Be₂⁷⁺ at a bond length of 6, lowest δg state: bounding the mean square distance from the axis from both sides by a moment bootstrap

An electron moves around two fixed nuclei on the z axis: A, of charge 4, at z = −3, and B, of charge 4, at z = 3. Its distances are a from A and b from B. E is the lowest level with angular momentum 2 about the z axis. In atomic units, without the constant Coulomb energy between A and B,
  H = −∇²/2 + V, with V = −4/a − 4/b.
Take it as known from a trial state that E ≤ −1.565983. The trial state's other means are not bounds, however. The task is to bound the mean square distance from the axis in the exact state, without a basis set.

Use the prolate spheroidal coordinates λ = (a + b)/6 and μ = (a − b)/6, and let p = λ² − μ², so that λ ≥ 1, −1 ≤ μ ≤ 1 and V = −8λ/(3p). The lowest state is unique and has no nodes beyond those that its symmetry forces, so it is χ times a function of λ and μ that is even in μ, where χ = (x + iy)². As ∇²χ = 0, ∇²(χf) = χΔf, where Δf = ∇²f + 2∇χ·∇f/χ. Then
  |∇λ|² = (λ² − 1)/(9p), |∇μ|² = (1 − μ²)/(9p), ∇λ·∇μ = 0, Δλ = 2λ/(3p), Δμ = −2μ/(3p).
The quantity to bound is the mean of O = −9 + 9λ² + 9μ² − 9λ²μ². In the trial state, which comes from a large variational calculation, this mean is about 6.6 (computed).

Let ψ be the lowest state, ⟨X⟩ the mean of X with weight |ψ|², and g = ∇ ln(ψ/χ). For any function f, ⟨f(H − E)⟩ = 0, which after integrating by parts reads
  ⟨f|g|²/2 + f(V − E) − Δf/4⟩ = 0.
For any vector field Y, integrating by parts gives
  ⟨Y·g + div Y/2⟩ = 0,
where div includes the weight |χ|², so that div(h∇v) = ∇h·∇v + hΔv. Here Y and ∇f must stay bounded near the charges, have no jumps, and grow at most like a power, so that no boundary term is left. The bootstrap keeps a few of these identities, forgets that they come from a wave function, and allows any probability distribution of the configuration and of g that satisfies them. The bound is the most extreme mean of any allowed distribution. An identity that this distribution already satisfies can't improve it alone. One that it violates may not either, if other distributions tie with it. To prove a bound, add the identities with multipliers, so that f and Y become sums. Completing the square in g gives
  ⟨f(V − E) − Δf/4 + div Y/2 − |Y|²/(2f)⟩ ≤ 0, provided that f ≥ 0.
As f ≥ 0, this stays true with E raised to −1.565983. Call the function in these brackets U. Then if O + U ≥ C everywhere, ⟨O⟩ ≥ C, and if O − U ≤ C everywhere, ⟨O⟩ ≤ C. “Proved” means that this was verified rigorously for all configurations by Bernstein subdivision. Proved bounds are rounded outwards. Limits are for ε → 0⁺, and a vanishing probability can still add to a mean that is large there. The distributions are rounded, so they meet even the kept identities only to within about 3% of their terms.

Each round scans a list of 26 simple identities for single additions, taking each f with its matching Y. It also looks for groups, by adding all the identities up to some degree and, if they gain, dropping the least useful in turn. It sets aside additions that gain too little, are numerically doubtful, or would bring more than 6 new identities or 14 in all. Of the rest it keeps the one with the largest estimate of ln(old gap/new gap)/(n + 1), even if another has a better bound. Here n is the number of identities added, and the gap is to the trial state's mean of O. Any other additions shown are picked afterwards, and only if their bounds are worse and don't nearly tie. The tests on the distributions also come afterwards, and play no part in the choice.

First the lower bound. Start with (1) and (2):
  (1) f = 1: ⟨|g|²⟩/2 − 8⟨λ/p⟩/3 − E = 0.
  (2) Y = ∇λ: ⟨∇λ·g⟩ + ⟨λ/p⟩/3 = 0.
These alone give nothing beyond the range of O itself (computed).

Round 1. Some of the candidate identities:
  (3) Y = μ∇μ: ⟨μ∇μ·g⟩ + ⟨1/p⟩/18 − 7⟨μ²/p⟩/18 = 0.
  (4) Y = μ²∇λ: ⟨μ²∇λ·g⟩ + ⟨λμ²/p⟩/3 = 0.
  (5) f = λ: ⟨λ|g|²⟩/2 − ⟨λ/p⟩/6 − 8⟨λ²/p⟩/3 − E⟨λ⟩ = 0.
  (6) Y = λ∇λ: ⟨λ∇λ·g⟩ + 7⟨λ²/p⟩/18 − ⟨1/p⟩/18 = 0.
  (7) f = λ²: ⟨λ²|g|²⟩/2 + ⟨1/p⟩/18 − 7⟨λ²/p⟩/18 − 8⟨λ³/p⟩/3 − E⟨λ²⟩ = 0.
  (8) Y = λ²∇λ: ⟨λ²∇λ·g⟩ + 4⟨λ³/p⟩/9 − ⟨λ/p⟩/9 = 0.
  (9) Y = λμ∇μ: ⟨λμ∇μ·g⟩ + ⟨λ/p⟩/18 − 7⟨λμ²/p⟩/18 = 0.
Adding identities to those kept so far would give (computed):
  (3): ⟨O⟩ ≥ 1.5
  (4): no gain (meaning under about 1% of what is left to gain)
  (5) and (6): no gain
  (7) and (8): no gain
  (9): ⟨O⟩ ≥ 2.3
Keep (9). With f = 19.6 and Y = 100∇λ − 80λμ∇μ, ⟨O⟩ ≥ 2.2 is proved.
The allowed distribution with the smallest ⟨O⟩ is about this one (computed), which no wave function has:
  probability 0.88 at λ = 1.26, μ = 0.7 (1.7 from B), with g = −5.1∇λ + 3.6∇μ
  probability 0.12 at λ = 901, μ = 1 (on the axis, 2700 from B), with g = −5.1∇λ + 3680∇μ

Round 2. Some of the candidate identities, tested on this distribution with E = −1.565983:
  (10) f = μ²: ⟨μ²|g|²⟩/2 − ⟨1/p⟩/18 + 7⟨μ²/p⟩/18 − 8⟨λμ²/p⟩/3 − E⟨μ²⟩ = 0.
    Here the left side is 0.65 − 0.04 + 0.15 − 1.32 + 0.86 ≈ 0.30.
  (4) as above.
    Here the left side is −0.199 + 0.165 ≈ −0.034.
  (3) as above.
    Here the left side is 0.114 + 0.045 − 0.153 ≈ 0.006.
  (5) as above.
    Here the left side is 157 − 0.2 − 4 + 171 ≈ 324.
  (6) as above.
    Here the left side is −61.6 + 0.5 − 0.04 ≈ −61.1.
  (7) as above.
    Here the left side is 141000 + 0.04 − 0.5 − 300 + 153000 ≈ 294000.
  (8) as above.
    Here the left side is −55200 + 50 − 0.1 ≈ −55200.
Adding identities to those kept so far would give (computed):
  (4) and (10): ⟨O⟩ ≥ 4.1
  (3): no gain
  (5) and (6): ⟨O⟩ ≥ 2.7
  (7) and (8): ⟨O⟩ ≥ 2.7
Keep (4) and (10). Leaving one of them out would give, for example (computed):
  (10) alone: ⟨O⟩ ≥ 3.5
  (4) alone: ⟨O⟩ ≥ 2.8
With f = 14 + 18μ² and Y = (80 + 80μ²)∇λ − 80λμ∇μ, ⟨O⟩ ≥ 4 is proved.
The allowed distribution with the smallest ⟨O⟩ is about this one (computed), which no wave function has:
  probability 0.914 at λ = 1.32, μ = 0.58 (2.2 from B), with g = −5.33∇λ + 3.05∇μ
  probability 0.086 at λ = 1.35, μ = 1 (on the axis, 1.1 from B), with g = −5∇λ + 3.38∇μ

Round 3. Some of the candidate identities, tested on this distribution with E = −1.565983:
  (3) as above.
    Here the left side is 0.085 + 0.042 − 0.126 ≈ 0.001.
  (5) as above.
    Here the left side is 1.46 − 0.17 − 3.53 + 2.07 ≈ −0.17.
  (7) as above.
    Here the left side is 1.93 + 0.04 − 0.51 − 4.67 + 2.74 ≈ −0.47.
  (6) as above.
    Here the left side is −0.442 + 0.515 − 0.042 ≈ 0.031.
Adding identities to those kept so far would give (computed):
  (3): no gain
  (3), (5) and (7): ⟨O⟩ ≥ 4.77
  (5) and (6): no gain
Keep (3), (5) and (7). Leaving one of them out would give, for example (computed):
  (3) and (5) alone: no gain
  (3) and (7) alone: no gain
With f = 59.66 − 20λ + 4λ² + 34μ² and Y = (232 + 70μ²)∇λ + (90λμ − 370μ)∇μ, ⟨O⟩ ≥ 4.71 is proved.
The allowed distribution with the smallest ⟨O⟩ is about this one (computed), which no wave function has:
  probability 0.827 at λ = 1.38, μ = 0.54 (2.5 from B), with g = −5.09∇λ + 2.68∇μ
  probability 0.088 at λ = 2.14, μ = 1 (on the axis, 3.4 from B), with g = −4.37∇λ + 2.56∇μ
  probability 0.075 at λ = 1.08, μ = 0.66 (1.3 from B), with g = −4.56∇λ + 3.13∇μ
  probability 0.01 at λ = 1.07, μ = 1 (on the axis, 0.21 from B), with g = −3.93∇λ + 3.56∇μ

Round 4. Some of the candidate identities, tested on this distribution with E = −1.565983:
  (6) as above.
    Here the left side is −0.467 + 0.501 − 0.039 ≈ −0.005.
  (11) Y = μ³∇μ: ⟨μ³∇μ·g⟩ + ⟨μ²/p⟩/6 − ⟨μ⁴/p⟩/2 = 0.
    Here the left side is 0.0228 + 0.0480 − 0.0783 ≈ −0.0075.
  (12) Y = μ⁵∇μ: ⟨μ⁵∇μ·g⟩ + 5⟨μ⁴/p⟩/18 − 11⟨μ⁶/p⟩/18 = 0.
    Here the left side is 0.0075 + 0.0435 − 0.0702 ≈ −0.0192.
  (13) Y = λ²μ∇μ: ⟨λ²μ∇μ·g⟩ + ⟨λ²/p⟩/18 − 7⟨λ²μ²/p⟩/18 = 0.
    Here the left side is 0.127 + 0.072 − 0.206 ≈ −0.007.
  (8) as above.
    Here the left side is −0.710 + 0.801 − 0.105 ≈ −0.014.
Adding identities to those kept so far would give (computed):
  (6): ⟨O⟩ ≥ 4.84
  (11): ⟨O⟩ ≥ 5.52
  (12): ⟨O⟩ ≥ 5.63
  (13): ⟨O⟩ ≥ 5.20
  (8): ⟨O⟩ ≥ 4.84
Keep (12). With f = 101.14 − 32λ + 6λ² + 100μ² and Y = (351 + 400μ²)∇λ + (−500μ + 49λμ − 110μ⁵)∇μ, ⟨O⟩ ≥ 5.59 is proved.

Now the upper bound. Start with (1) and (2).
No bound is found with these alone, so the search first adds (14) and (15):
  (14) f = λ³: ⟨λ³|g|²⟩/2 + ⟨λ/p⟩/6 − 2⟨λ³/p⟩/3 − 8⟨λ⁴/p⟩/3 − E⟨λ³⟩ = 0.
  (15) Y = λ³∇λ: ⟨λ³∇λ·g⟩ + ⟨λ⁴/p⟩/2 − ⟨λ²/p⟩/6 = 0.
With f = 5λ³ − 5 and Y = (0.9 + 15λ³)∇λ, ⟨O⟩ ≤ 15 is proved.

Round 1. Adding identities to those kept so far would give (computed):
  (9): ⟨O⟩ ≤ 8.3
  (5) and (6): ⟨O⟩ ≤ 10.1
Keep (9). With f = 0.06 + 11λ³ and Y = (6 + 50λ³)∇λ − 70λμ∇μ, ⟨O⟩ ≤ 8.3 is proved.
The allowed distribution with the largest ⟨O⟩ is about this one (computed), which no wave function has:
  probability 0.6 at λ = 1.41, μ = 0.69 (2.2 from B), with g = −4.73∇λ + 2.2∇μ
  probability 0.3 at λ = 1.74, μ = 0 (in the midplane), with g = −4.64∇λ
  probability 0.1 at λ = 1, μ = 0.68 (between A and B, 0.96 from B), with g = −5.06∇λ + 4.3∇μ

Round 2. Some of the candidate identities, tested on this distribution with E = −1.565983:
  (10) as above.
    Here the left side is 0.306 − 0.038 + 0.107 − 0.940 + 0.520 ≈ −0.045.
  (4) as above.
    Here the left side is −0.098 + 0.117 ≈ 0.019.
  (5) as above.
    Here the left side is 1.29 − 0.15 − 3.40 + 2.30 ≈ 0.04.
  (6) as above.
    Here the left side is −0.471 + 0.496 − 0.038 ≈ −0.013.
  (7) as above.
    Here the left side is 1.91 + 0.04 − 0.50 − 4.85 + 3.45 ≈ 0.05.
  (8) as above.
    Here the left side is −0.723 + 0.809 − 0.102 ≈ −0.016.
  (3) as above.
    Here the left side is 0.068 + 0.038 − 0.107 ≈ −0.001.
Adding identities to those kept so far would give (computed):
  (4) and (10): ⟨O⟩ ≤ 7.66
  (5) and (6): ⟨O⟩ ≤ 7.90
  (7) and (8): ⟨O⟩ ≤ 7.90
  (3): ⟨O⟩ ≤ 8.19
Keep (4) and (10). Leaving one of them out would give, for example (computed):
  (10) alone: ⟨O⟩ ≤ 8.15
  (4) alone: ⟨O⟩ ≤ 7.88
With f = 16.3 + 14μ² + 9.9λ³ and Y = (59 + 100μ² + 47λ³)∇λ − 130λμ∇μ, ⟨O⟩ ≤ 7.7 is proved.
The allowed distribution with the largest ⟨O⟩ is about this one (computed), which no wave function has:
  probability 0.753 at λ = 1.29, μ = 0.55 (2.2 from B), with g = −4.55∇λ + 2.21∇μ
  probability 0.17 at λ = 1.97, μ = 0 (in the midplane), with g = −4.55∇λ
  probability 0.077 at λ = 1.58, μ = 1 (on the axis, 1.7 from B), with g = −4.97∇λ + 2.96∇μ

Round 3. Some of the candidate identities, tested on this distribution with E = −1.565983:
  (16) f = μ⁶: ⟨μ⁶|g|²⟩/2 − 5⟨μ⁴/p⟩/6 + 11⟨μ⁶/p⟩/6 − 8⟨λμ⁶/p⟩/3 − E⟨μ⁶⟩ = 0.
    Here the left side is 0.120 − 0.085 + 0.122 − 0.269 + 0.153 ≈ 0.041.
  (3) as above.
    Here the left side is 0.0521 + 0.0360 − 0.0851 ≈ 0.0030.
  (17) Y = μ⁶∇λ: ⟨μ⁶∇λ·g⟩ + ⟨λμ⁶/p⟩/3 = 0.
    Here the left side is −0.0477 + 0.0337 ≈ −0.0140.
  (6) as above.
    Here the left side is −0.432 + 0.474 − 0.036 ≈ 0.006.
Adding identities to those kept so far would give (computed):
  (3): ⟨O⟩ ≤ 7.46
  (16) and (17): ⟨O⟩ ≤ 7.36
  (6): ⟨O⟩ ≤ 7.63
Keep (16) and (17). Leaving one of them out would give, for example (computed):
  (16) alone: ⟨O⟩ ≤ 7.60
  (17) alone: ⟨O⟩ ≤ 7.54
With f = 16.36 + 17μ² + 10.44λ³ − 26μ⁶ and Y = (59 + 120μ² + 50λ³ − 140μ⁶)∇λ − 140λμ∇μ, ⟨O⟩ ≤ 7.39 is proved.
The allowed distribution with the largest ⟨O⟩ is about this one (computed), which no wave function has:
  probability 0.376 at λ = 1.36, μ = 0.46 (2.7 from B), with g = −4.54∇λ + 1.91∇μ
  probability 0.35 at λ = 1.42, μ = 0.77 (2.0 from B), with g = −4.8∇λ + 3.01∇μ
  probability 0.14 at λ = 1.09, μ = 0.34 (2.3 from B), with g = −4.32∇λ + 1.63∇μ
  probability 0.13 at λ = 2, μ = 0 (in the midplane), with g = −4.6∇λ
  probability 0.004 at λ = 1, μ = 0.9 (between A and B, 0.30 from B), with g = −4.93∇λ + 4.71∇μ

Round 4. Some of the candidate identities, tested on this distribution with E = −1.565983:
  (18) Y = λ²μ²∇λ: ⟨λ²μ²∇λ·g⟩ + 4⟨λ³μ²/p⟩/9 − ⟨λμ²/p⟩/9 = 0.
    Here the left side is −0.199 + 0.256 − 0.034 ≈ 0.023.
  (3) as above.
    Here the left side is 0.0524 + 0.0366 − 0.0881 ≈ 0.0009.
  (7) as above.
    Here the left side is 1.74 + 0.04 − 0.48 − 4.62 + 3.28 ≈ −0.04.
  (8) as above.
    Here the left side is −0.664 + 0.770 − 0.099 ≈ 0.007.
  (6) as above.
    Here the left side is −0.436 + 0.477 − 0.037 ≈ 0.004.
  (19) f = λ²μ²: ⟨λ²μ²|g|²⟩/2 − ⟨λ²/p⟩/18 + ⟨μ²/p⟩/18 − 8⟨λ³μ²/p⟩/3 − E⟨λ²μ²⟩ = 0.
    Here the left side is 0.55 − 0.07 + 0.01 − 1.54 + 0.92 ≈ −0.13.
  (5) as above.
    Here the left side is 1.16 − 0.15 − 3.27 + 2.23 ≈ −0.03.
Adding identities to those kept so far would give (computed):
  (3): ⟨O⟩ ≤ 7.32
  (7) and (8): ⟨O⟩ ≤ 7.29
  (6): no gain
  (18) and (19): ⟨O⟩ ≤ 7.19
  (5) and (6): ⟨O⟩ ≤ 7.31
Keep (18) and (19). Leaving one of them out would give, for example (computed):
  (18) alone: ⟨O⟩ ≤ 7.28
  (19) alone: ⟨O⟩ ≤ 7.26
With f = 18.64 + 42μ² + 10.66λ³ − 13.1λ²μ² − 27μ⁶ and Y = (69.5 + 200μ² + 51.6λ³ − 60λ²μ² − 90μ⁶)∇λ − 147λμ∇μ, ⟨O⟩ ≤ 7.21 is proved.

Together, 5.59 ≤ ⟨O⟩ ≤ 7.21.